30 spin-polarized electrons on Haldane's sphere at 2l = 47 with V₁ and V₃ repulsion

N = 30 spin-polarized electrons share the 48 orbitals of one Landau level on a sphere, a finite shell with l = 47/2. That is the value 2l = (5/3) N − 3 of the Read–Rezayi ν = 3/5 state. With n_m the number of pairs of angular momentum 2l − m (m odd), and Haldane's pseudopotentials V_m as coefficients,
H = n₁ + 0.75 n₃.
Bound the ground-state energy E.

Bounds are rounded outwards (lower ones down, upper ones up), and the certificate's constant down. Gaps come from the printed numbers, and the shares of the excess are rounded to sum to 100%.

The 24 numbers n_m ≥ 0 sum to 435. Spread evenly over the pair states they give 61.61, the mean energy of all 7.3×10¹² states. The occupations 011111110000000111111111111110000000011111111100 of the L_z orbitals give E ≤ 53.99. An unrestricted determinant (1 s) gives E ≤ 53.53. Gaps to the best upper bound are given as shares of the 8.08 gained below that mean.

Minimizing ⟨H⟩ over mean n_m, under conditions that every state obeys, bounds E from below. The rank-k density multipole has the square G_k = 30 + 2 Σ R_k(m) n_m ≥ 0, where the 6j symbol in R_k(m) = 48(−1)^m{47/2 47/2 47−m; 47/2 47/2 k} makes it a polynomial in x = (47 − m)(48 − m)/1151.5 − 1: R₁ = x, R₂ = (6909 x² + 6 x − 2303)/4600. The 18 holes form h_m = n_m − (1/4) w_m ≥ 0 pairs in a channel of w_m states, so n₁ ≥ 93/4, n₃ ≥ 89/4, n₅ ≥ 85/4 and so on.
The G_k with k ≤ 3 leave the bound at the trivial 0.
With G₁, …, G₄ alone, the minimum 15.76 has n₁ ≈ 15.77, n₅ ≈ 159.12, n₁₉ ≈ 106.43, n₂₁ ≈ 107.90 and n₄₇ ≈ 45.78, where R₄ ≈ 0.098, −0.387, 0.086, −0.092, 1.000 and G₁ = G₂ = G₃ = G₄ = 0. Dually, with rounded multipliers, every V_m ≥ 0.0944 + 0.3801 R₁ + 0.5349 R₂ + 0.5112 R₃ + 0.2619 R₄, and Σ R_k n_m ≥ −15, so E ≥ 435·0.0944 − 15·1.6881 ≥ 15.74.
With G₁, …, G₅ alone, the minimum 27.72 has n₁ ≈ 27.72, n₅ ≈ 125.13, n₁₅ ≈ 82.03, n₁₇ ≈ 94.47, n₃₁ ≈ 16.87 and n₃₃ ≈ 88.78, where R₅ ≈ −0.148, −0.090, −0.145, −0.299, 0.422, 0.376 and G₁ = G₂ = G₃ = G₄ = G₅ = 0. Dually, again with rounded multipliers, every V_m ≥ 0.1277 + 0.3794 R₁ + 0.5126 R₂ + 0.5020 R₃ + 0.3249 R₄ + 0.1406 R₅, so E ≥ 435·0.1277 − 15·1.8595 ≥ 27.65.
With G₁, …, G₆ alone, the minimum 29.54 has n₁ ≈ 29.54, n₅ ≈ 117.98, n₁₃ ≈ 19.57, n₁₅ ≈ 135.02, n₂₇ ≈ 27.69, n₂₉ ≈ 85.34 and n₄₇ ≈ 19.86, where R₆ ≈ −0.327, 0.227, −0.305, −0.276, 0.086, −0.130, 1.000 and G₁ = G₂ = G₃ = G₄ = G₅ = G₆ = 0.
With G₁, …, G₁₀ alone, the minimum 30.42 has n₁ ≈ 30.42, n₅ ≈ 112.85, n₁₁ ≈ 10.44, n₁₃ ≈ 90.20, n₁₉ ≈ 27.82, n₂₁ ≈ 76.75, n₃₃ ≈ 72.07, n₃₅ ≈ 7.77 and n₄₇ ≈ 6.68, where R₁₀ ≈ −0.365, −0.266, 0.071, −0.218, 0.255, 0.149, 0.274, 0.022, 1.000 and G₁ = G₂ = G₃ = G₄ = G₅ = G₆ = G₉ = G₁₀ = 0.
Each row gives the bound, and the multipole that its minimum violates most, both from unrounded n_m.
conditions | E ≥ | gap | worst multipole | time
G_k, k ≤ 3 | 0.00 | 663% | G₄ = −272 | 3 ms
G_k, k ≤ 4 | 15.76 | 467% | G₅ = −231 | 5 ms
G_k, k ≤ 5 | 27.72 | 319% | G₉ = −124 | 7 ms
G_k, k ≤ 6 | 29.54 | 297% | G₉ = −146 | 8 ms
G_k, k ≤ 8 | 29.54 | 297% | G₉ = −146 | 10 ms
G_k, k ≤ 10 | 30.42 | 286% | G₁₁ = −175 | 10 ms
G_k, k ≤ 12 | 37.97 | 193% | G₁₉ = −86 | 20 ms
G_k, k ≤ 16 | 39.24 | 177% | G₁₇ = −60 | 40 ms
G_k, k ≤ 20 | 40.35 | 163% | G₂₁ = −43 | 50 ms
G_k, k ≤ 28 | 40.79 | 158% | G₂₉ = −27 | 0.3 s
G_k, k ≤ 47 | 40.95 | 156% | all ≥ 0 | 0.7 s
all G_k, holes | 44.30 | 114% | all ≥ 0 | 0.5 s

A rounded certificate for the full linear program subtracts
0.2099 G₁ + 0.2553 G₂ + 0.2266 G₃ + 0.134 G₄ + 0.0588 G₅ + 0.0231 G₉ + 0.0184 G₁₀ + 0.0163 G₁₁ + 0.0174 G₁₈ + 0.0333 G₁₉ + 0.0445 G₂₀ + 0.0338 G₂₁ + 0.0229 G₂₂ + 0.0046 G₂₃ + 0.36 h₃ + 0.0107 h₁₃ + 0.0042 h₂₅ + 0.0007 h₂₇ + 0.0028 h₃₁ + 0.0242 h₄₁ + 0.0645 h₄₃ + 0.0784 h₄₅ + 0.0699 h₄₇
from H, leaving the constant −24.35565 and pair energies ≥ 0.15770. So E ≥ 435·0.15770 − 24.35565 ≥ 44.24. The best trial state's excess of 9.29 over that sits, by unrounded values, in h₃ (24%), G₅ (18%), G₄ (10%), G₃ (9%), G₂ (6%) and G₂₀ (6%), with the other 27% in smaller terms. The unrounded certificate, which isn't printed, proves the stronger 44.30.

For cubic O, O†O + OO† has no three-body part, so it constrains the n_m too. Its positivity for O = a†a†a† (T1: 66 blocks up to 8×8, 0.2 s) gives 45.08 (gap 105%). Adding O = a†a†a (T2: 70 blocks up to 24×24, 0.6 s) gives 48.99 (gap 56%). In all, 48.99 ≤ E ≤ 53.53, with the lower bound from the run with T2, whose own certificate isn't printed.

The mean n_m for m ≤ 19 at each optimum, and the structure factor from all the unrounded n_m (uncertified):
m | x | spread evenly | linear program | + T1, T2 | best trial
1 | 0.88 | 35.86 | 27.62 | 30.39 | 32.15
3 | 0.72 | 34.32 | 22.25 | 24.81 | 28.51
5 | 0.57 | 32.78 | 61.34 | 46.12 | 34.15
7 | 0.42 | 31.24 | 29.30 | 33.01 | 35.07
9 | 0.29 | 29.69 | 24.62 | 31.74 | 33.62
11 | 0.16 | 28.15 | 19.55 | 26.49 | 30.09
13 | 0.03 | 26.61 | 17.25 | 20.99 | 25.75
15 | −0.08 | 25.07 | 34.18 | 22.10 | 23.01
17 | −0.19 | 23.52 | 25.83 | 24.81 | 21.72
19 | −0.29 | 21.98 | 32.82 | 23.96 | 20.84
G_k/30 for k = 1, …, 12, linear program: 0, 0, 0, 0, 0, 0.84, 2.40, 0.17, 0, 0, 0, 0.56.
+ T1, T2: 0.01, 0.03, 0.08, 0.14, 0.25, 1.51, 0.60, 0.37, 0.24, 0.21, 0.28, 0.39.
Best trial: 0.03, 0.07, 0.12, 0.22, 0.94, 0.71, 0.30, 0.34, 0.36, 0.41, 0.42, 0.45.

Adding ⟨H⟩ ≤ 53.53 and extremizing each quantity proves that every ground state has 24.67 ≤ ⟨n₁⟩ ≤ 35.77, 22.45 ≤ ⟨n₃⟩ ≤ 38.48, 0.74 ≤ ⟨G₅⟩ ≤ 51.48 and G₁ ≤ 19.7. As L(L + 1) = 575.75 G₁, its angular momentum is L ≤ 106, out of a possible 270.